A wire network of four cells at flux 1/2 per square

· 1 1 · ·
1 1 1 · ·
2 1 1 · ·
1 1 1 3 3
4 · · · ·

Equal digits mark the unit squares of one cell, and thin wires follow the cells' outlines. With f = 1/2 flux quanta per square, bound the lowest eigenvalue λ of (−i d/ds − a)², where a is the vector potential along a wire and junctions are Kirchhoff. In a superconductor, λ sets the Little–Parks shift of Tc.

Bounds are rounded outwards (lower ones down, upper ones up). Percentages come from the printed bounds.

From the picture's lower left corner, the junctions are at A(0, 3), B(0, 2), C(3, 2), D(0, 1), E(1, 1), F(3, 1). A ring of length P whose flux is δ from an integer costs at least (2πδ/P)². Share out each wire's kinetic energy among rings:

cells enclosed | wires | P | flux | level | share | share×level ≥
2 | AB AB′ | 4 | 1/2 | π²/16 | 1/10 | 0.0616
4 | DE DE′ | 4 | 1/2 | π²/16 | 1/10 | 0.0616
1, 2 | AB AC BD CF DE EF | 14 | 11/2 | π²/196 | 3/10 | 0.0151
1, 4 | AB′ AC BD CF DE′ EF | 18 | 11/2 | π²/324 | 1/10 | 0.0030
1, 2, 3 | AB AC BD CF′ DE EF | 18 | 13/2 | π²/324 | 3/5 | 0.0182

No wire's shares may exceed 1 in all, and each wire collects share×level from every ring through it. The phase θ is for later.

wire | cells beside it | ℓ | θ = 2πf∫x dy | share used | cost per probability
AB | 2 | 1 | 0 | 1 | 0.0616 + 0.0151 + 0.0182 = 0.0949
AB′ | 1, 2 | 3 | −π | 1/5 | 0.0616 + 0.0030 = 0.0646
AC | 1 | 8 | −8π | 1 | 0.0151 + 0.0030 + 0.0182 = 0.0363
BD | 1 | 1 | 0 | 1 | 0.0151 + 0.0030 + 0.0182 = 0.0363
CF | 1, 3 | 1 | −3π | 2/5 | 0.0151 + 0.0030 = 0.0181
CF′ | 3 | 5 | −5π | 3/5 | 0.0182
DE | 1, 4 | 1 | 0 | 1 | 0.0616 + 0.0151 + 0.0182 = 0.0949
DE′ | 4 | 3 | π | 1/5 | 0.0616 + 0.0030 = 0.0646
EF | 1 | 2 | 0 | 1 | 0.0151 + 0.0030 + 0.0182 = 0.0363

The cheapest wire bounds the whole, so λ ≥ 0.0181, set by CF. From above, London's trial state has constant modulus. If its phase winds (5, 0, 1, 1) times around the cells, its loop currents 2πj obey Kirchhoff's equations, with lengths as resistances and winding − flux as the source:

16j₁ − 3j₂ − j₃ − j₄ = 5 − 5
−3j₁ + 4j₂ = −1/2
−j₁ + 6j₃ = 1 − 1
−j₁ + 4j₄ = 1 − 1/2

Thus j = (−12, −89, −2, 77)/640, and Σj×(right side) = 83/640. Times 4π², over the total length 25, this gives λ ≤ 0.2048. The windings (5, 0, 1, 0) give the next-lowest value, 0.2271.

Solving on each wire gives an exact count. The levels below k² number Σ⌊kℓ/π⌋ plus the negative pivots of the Hermitian matrix with diagonal Σ cot kℓ and off-diagonals −Σexp(iθ)/sin kℓ.

Here every kℓ is below π, so only the pivots count.

k | pivots, A to F | count
0.1971 | 6.49, 9.81, 5.48, 8.83, 7.66, 0.0029 | 0
0.1972 | 6.49, 9.81, 5.48, 8.83, 7.65, −0.00022 | 1

The count gives 0.038848 ≤ λ ≤ 0.038888. The rings reach 47% of that upper bound, and London's exceeds it by 427%.

The three methods at this and other fields:

flux f | rings' bound, best shares | λ | London's bound | windings
1/16 | 0.00959 | 0.0171 to 0.0172 | 0.0173 | (1, 0, 0, 0)
1/8 | 0.0316 | 0.0461 to 0.0462 | 0.0494 | (1, 0, 0, 0)
3/16 | 0.0201 | 0.0503 to 0.0504 | 0.0667 | (2, 0, 0, 0)
1/4 | 0.0357 | 0.0726 to 0.0727 | 0.119 | (3, 0, 0, 0)
3/8 | 0.0335 | 0.0616 to 0.0617 | 0.129 | (4, 0, 1, 0)
1/2 | 0.0187 | 0.038848 to 0.038888 | 0.205 | (5, 0, 1, 1)